Anderson's cluster bound for the transverse-field Ising model on the infinite honeycomb lattice

Each site is bonded to its three nearest neighbours. With Pauli matrices, H = Σ J ZᵢZⱼ − Σ h Xᵢ. Enclose the ground-state energy per site, e₀, for
  (a) J = −1; h = 1
  (b) J = −1; h = 4
  (c) J = −1; h = 3

Bounds are rounded outwards (lower ones down, upper ones up). Percentages come from the rounded numbers as printed.

(a) The lattice contains a tree of six sites, with bonds 1–2, 1–3, 1–4, 2–5, 2–6. Let K be the same model on this cluster, with J = −3; h = 3 on sites 1, 2 and 1 elsewhere. Its couplings total ΣJ = −15, Σh = 10, which is what H has for 10 sites, counting half of each bond at a site. The lattice's symmetries reach every site and every bond, so all copies of K add up to a multiple of H. Hence e₀ is at least K's lowest level divided by that number of sites.

No off-diagonal element is positive, so by Perron–Frobenius some ground state is nonnegative and has every symmetry. Up to the site permutations (1 2)(3 5 4 6) and (3 4), and flipping all spins, the amplitudes (with their weights) are ψ₁ on ↑↑↑↑↑↑ (2), ψ₂ on ↓↑↑↑↑↑ (4), ψ₃ on ↑↑↓↑↑↑ (8), ψ₄ on ↓↓↑↑↑↑ (2), ψ₅ on ↓↑↓↑↑↑ (8), ψ₆ on ↓↑↑↑↓↑ (8), ψ₇ on ↑↑↓↓↑↑ (4), ψ₈ on ↑↑↓↑↓↑ (8), ψ₉ on ↓↓↓↑↑↑ (8), ψ₁₀ on ↓↑↓↓↑↑ (2), ψ₁₁ on ↓↑↓↑↓↑ (8), ψ₁₂ on ↓↑↑↑↓↓ (2). The weight w counts the configurations that share an amplitude. K is symmetric for the squared norm Σ wψ², and ⟨K⟩ = Σ wψ(Kψ)/Σ wψ². On the amplitudes, K acts as
  (Kψ)₁ = −15ψ₁ − 6ψ₂ − 4ψ₃
  (Kψ)₂ = −3ψ₁ + 3ψ₂ − 3ψ₄ − 2ψ₅ − 2ψ₆
  (Kψ)₃ = −ψ₁ − 9ψ₃ − 3ψ₅ − 3ψ₆ − ψ₇ − 2ψ₈
  (Kψ)₄ = −6ψ₂ + 9ψ₄ − 4ψ₉
  (Kψ)₅ = −ψ₂ − 3ψ₃ − 3ψ₅ − 3ψ₉ − ψ₁₀ − 2ψ₁₁
  (Kψ)₆ = −ψ₂ − 3ψ₃ + 9ψ₆ − 3ψ₉ − 2ψ₁₁ − ψ₁₂
  (Kψ)₇ = −2ψ₃ − 3ψ₇ − 2ψ₉ − 3ψ₁₀ − 3ψ₁₂
  (Kψ)₈ = −2ψ₃ − 3ψ₈ − 2ψ₉ − 6ψ₁₁
  (Kψ)₉ = −ψ₄ − 3ψ₅ − 3ψ₆ − ψ₇ − 2ψ₈ + 3ψ₉
  (Kψ)₁₀ = −4ψ₅ − 6ψ₇ − 9ψ₁₀
  (Kψ)₁₁ = −2ψ₅ − 2ψ₆ − 6ψ₈ + 3ψ₁₁
  (Kψ)₁₂ = −4ψ₆ − 6ψ₇ + 15ψ₁₂
For any positive ψ, the lowest level is a weighted average of the entry-by-entry ratios Kψ/ψ, as the overlap of ψ with that nonnegative ground state shows. So the least ratio is a lower bound (Barta). ψ = (92, 16, 18, 5, 7, 4, 6, 5, 3, 9, 3, 2) gives Kψ = (−1548, −265, −303, −63, −115, −51, −93, −75, −45, −145, −43, −22), so e₀ ≥ (−101/6)/10 = −101/60 ≥ −1.6834.

For an upper bound, give every site the unnormalized amplitudes (6, 1) on ↑, ↓, with ⟨Z⟩ = 35/37 and ⟨X⟩ = 12/37. With 3/2 bonds per site, e₀ ≤ −(3/2)·(35/37)·(35/37) − 12/37 = −4563/2738 ≤ −1.6665.

Hence −1.6834 ≤ e₀ ≤ −1.6665, a gap of 1.0% of the trial energy's depth below the spectrum's mean (at 0).

(b) The lattice contains a tree of six sites, with bonds 1–2, 1–3, 1–4, 2–5, 2–6. Let K be the same model on this cluster, with J = −3; h = 12 on sites 1, 2 and 4 elsewhere. Its couplings total ΣJ = −15, Σh = 40, which is what H has for 10 sites.

Now
  (Kψ)₁ = −15ψ₁ − 24ψ₂ − 16ψ₃
  (Kψ)₂ = −12ψ₁ + 3ψ₂ − 12ψ₄ − 8ψ₅ − 8ψ₆
  (Kψ)₃ = −4ψ₁ − 9ψ₃ − 12ψ₅ − 12ψ₆ − 4ψ₇ − 8ψ₈
  (Kψ)₄ = −24ψ₂ + 9ψ₄ − 16ψ₉
  (Kψ)₅ = −4ψ₂ − 12ψ₃ − 3ψ₅ − 12ψ₉ − 4ψ₁₀ − 8ψ₁₁
  (Kψ)₆ = −4ψ₂ − 12ψ₃ + 9ψ₆ − 12ψ₉ − 8ψ₁₁ − 4ψ₁₂
  (Kψ)₇ = −8ψ₃ − 3ψ₇ − 8ψ₉ − 12ψ₁₀ − 12ψ₁₂
  (Kψ)₈ = −8ψ₃ − 3ψ₈ − 8ψ₉ − 24ψ₁₁
  (Kψ)₉ = −4ψ₄ − 12ψ₅ − 12ψ₆ − 4ψ₇ − 8ψ₈ + 3ψ₉
  (Kψ)₁₀ = −16ψ₅ − 24ψ₇ − 9ψ₁₀
  (Kψ)₁₁ = −8ψ₅ − 8ψ₆ − 24ψ₈ + 3ψ₁₁
  (Kψ)₁₂ = −16ψ₆ − 24ψ₇ + 15ψ₁₂
ψ = (71, 42, 54, 32, 46, 33, 46, 42, 36, 57, 37, 29) gives Kψ = (−2937, −1742, −2238, −1296, −1910, −1363, −1890, −1734, −1488, −2353, −1529, −1197), so e₀ ≥ (−955/23)/10 = −191/46 ≥ −4.1522.

For an upper bound, give every site the unnormalized amplitudes (1, 1) on ↑, ↓, with ⟨Z⟩ = 0 and ⟨X⟩ = 1. With 3/2 bonds per site, e₀ ≤ −4.

Hence −4.1522 ≤ e₀ ≤ −4, a gap of 3.8% of the trial energy's depth below the spectrum's mean (at 0).

(c) The lattice contains a star with three arms, with bonds 1–2, 1–3, 1–4. Let K be the same model on this cluster, with J = −3; h = 12 on site 1 and 2 elsewhere. Its couplings total ΣJ = −9, Σh = 18, which is what H has for 6 sites.

Up to the site permutations (2 3 4) and (2 3), and flipping all spins, the amplitudes (with their weights) are ψ₁ on ↑↑↑↑ (2), ψ₂ on ↓↑↑↑ (2), ψ₃ on ↑↓↑↑ (6), ψ₄ on ↓↓↑↑ (6). Now
  (Kψ)₁ = −9ψ₁ − 12ψ₂ − 6ψ₃
  (Kψ)₂ = −12ψ₁ + 9ψ₂ − 6ψ₄
  (Kψ)₃ = −2ψ₁ − 3ψ₃ − 16ψ₄
  (Kψ)₄ = −2ψ₂ − 16ψ₃ + 3ψ₄
ψ = (99, 53, 61, 49) gives Kψ = (−1893, −1005, −1165, −935), so e₀ ≥ (−631/33)/6 = −631/198 ≥ −3.1869.

For an upper bound, give every site the unnormalized amplitudes (1, 1) on ↑, ↓, with ⟨Z⟩ = 0 and ⟨X⟩ = 1. With 3/2 bonds per site, e₀ ≤ −3.

Hence −3.1869 ≤ e₀ ≤ −3, a gap of 6.2% of the trial energy's depth below the spectrum's mean (at 0).